Bottom of the lowest band, from local energies, in a hexagonal lattice with plane group p3

A particle in the infinite continuum has H = −∇² + V, where

V = 0.2 C₁ − 0.1 C₂ + 0.1 C₃
C₁ = cos x + cos y + cos(x − y)
C₂ = sin x − sin y − sin(x − y)
C₃ = sin(2x − y) − sin(x − 2y) − sin(x + y)

The coordinates are the phases bᵢ·r of the cell's reciprocal basis, so ∇² = ∂x² + ∂x∂y + ∂y², with energies in units of ħ²b₁²/2m. Reciprocal vectors G = (h, j) have integer entries, and |G|² = h² + hj + j². Bound the least energy E₀, which is measured from V's mean.

Bounds are rounded outwards (lower ones down, upper ones up). Percentages come from the printed numbers.

Term by term V ≥ −(0.2×3 + 0.1×3 + 0.1×3) = −1.2, and subdividing the cell proves V ≥ v = −0.56. To improve on E₀ ≥ −0.56, write H = (∇ + ∇S)†·(∇ + ∇S) + ε, with S real and periodic. Here ε = V + ∇²S − |∇S|² is the local energy of exp(−S). The first term is nonnegative and annihilates exp(−S), so min ε ≤ E₀ ≤ max ε (Barta).

Build S from C₁, C₂ and C₃. Each symmetrized wave C below has −∇²C = tC, so its coefficient in ∇Cᵢ·∇Cⱼ is that in CᵢCⱼ times (tᵢ + tⱼ − t)/2.

wave | t | size at most
C₁ | 1 | 3
C₂ | 1 | 3
C₃ | 3 | 3
C₄ = cos(2x − y) + cos(x − 2y) + cos(x + y) | 3 | 3
C₅ = cos 2x + cos 2y + cos(2x − 2y) | 4 | 3
C₆ = sin 2x − sin 2y − sin(2x − 2y) | 4 | 3
C₇ = cos(3x − y) + cos(2x − 3y) + cos(x + 2y) | 7 | 3
C₈ = sin(3x − y) − sin(2x − 3y) − sin(x + 2y) | 7 | 3
C₉ = cos(3x − 2y) + cos(2x + y) + cos(x − 3y) | 7 | 3
C₁₀ = sin(3x − 2y) − sin(2x + y) − sin(x − 3y) | 7 | 3
C₁₁ = cos 3x + cos 3y + cos(3x − 3y) | 9 | 3
C₁₂ = cos(4x − 2y) + cos(2x − 4y) + cos(2x + 2y) | 12 | 3

C₁² = 3/2 + C₁ + C₄ + (1/2) C₅, so |∇C₁|² = 3/2 + (1/2) C₁ − (1/2) C₄ − (1/2) C₅
C₁C₂ = −C₂ + (1/2) C₆, so ∇C₁·∇C₂ = −(1/2) C₂ − (1/2) C₆
C₁C₃ = (1/2) C₈ + (1/2) C₁₀, so ∇C₁·∇C₃ = −(3/4) C₈ − (3/4) C₁₀
C₂² = 3/2 − C₁ + C₄ − (1/2) C₅, so |∇C₂|² = 3/2 − (1/2) C₁ − (1/2) C₄ + (1/2) C₅
C₂C₃ = −(1/2) C₇ + (1/2) C₉, so ∇C₂·∇C₃ = (3/4) C₇ − (3/4) C₉
C₃² = 3/2 − C₄ + C₁₁ − (1/2) C₁₂, so |∇C₃|² = 9/2 − (3/2) C₄ − (3/2) C₁₁ + (3/2) C₁₂

For S = s₁C₁ + s₂C₂ + s₃C₃, ε has mean −1.5 s₁² − 1.5 s₂² − 4.5 s₃², and its terms include C₁ times 0.2 − s₁ − 0.5 s₁² + 0.5 s₂², C₂ times −0.1 − s₂ + s₁s₂ and C₃ times 0.1 − 3 s₃.

The coefficients 0.2, −0.1 and 1/30 would make ∇²S cancel V. Tuned for a term-by-term estimate, S = 0.19 C₁ − 0.12 C₂ + 0.033 C₃ gives
ε = −0.0806505 − 0.00085 C₁ − 0.0028 C₂ + 0.001 C₃ + 0.0268835 C₄ + 0.01085 C₅ − 0.0228 C₆ + 0.00594 C₇ + 0.009405 C₈ − 0.00594 C₉ + 0.009405 C₁₀ + 0.0016335 C₁₁ − 0.0016335 C₁₂.
The waves add up to at most 0.29743 in size, so E₀ ≥ −0.3781.

Tuned for the true minimum, S = 0.14 C₁ − 0.11 C₂ + 0.028 C₃ gives
ε = −0.051078 + 0.05625 C₁ − 0.0054 C₂ + 0.016 C₃ + 0.017026 C₄ + 0.00375 C₅ − 0.0154 C₆ + 0.00462 C₇ + 0.00588 C₈ − 0.00462 C₉ + 0.00588 C₁₀ + 0.001176 C₁₁ − 0.001176 C₁₂.
At (0, π), ε ≈ −0.1178, and subdivision proves −0.1228 ≤ ε ≤ 0.181 everywhere.

Since min ε is concave in S, it can be maximized numerically, and then proved by subdivision. The listed waves join S in order of their terms' sizes in the last ε above. The shortfall is measured from the upper end of −0.07626 ≤ E₀ ≤ −0.07625, which Ritz's method and a Schur complement give in 457 fully symmetric functions (the ground state is positive, so it has that symmetry).

waves in S | rounded coefficients of C₁, C₂, C₃ | E₀ ≥ | relative shortfall | time
C₁, C₂ and C₃ | 0.14, −0.11, 0.028 | −0.1215 | 59% | 35 ms
+ C₄, C₆ | 0.16, −0.11, 0.030 | −0.1035 | 36% | 70 ms
+ C₇, C₈, C₁₀ | 0.17, −0.11, 0.032 | −0.0939 | 23% | 86 ms
+ C₅, C₉, C₁₁, C₁₂ | 0.18, −0.12, 0.032 | −0.0815 | 6.9% | 0.1 s
+ 12 more from the previous row's ε | 0.18, −0.12, 0.033 | −0.0792 | 3.9% | 0.3 s
+ 24 more from the previous row's ε | 0.18, −0.12, 0.033 | −0.0781 | 2.4% | 1.3 s

Add one wave to C₁, C₂ and C₃ and optimize again, for six of the nine others. C₄ with a rounded coefficient of 0.00083 gives E₀ ≥ −0.1203 (removing 2.7% of the shortfall), C₆ with −0.0030 gives −0.1163 (11%) and C₉ with −0.00026 gives −0.1198 (3.8%). C₇, C₈ and C₁₀ each remove little or nothing.

Second-order perturbation theory gives −0.2²×(3/2)/1 − 0.1²×(3/2)/1 − 0.1²×(3/2)/3 ≈ −0.08000, which is provably too low, by about 4.9% of |E₀|.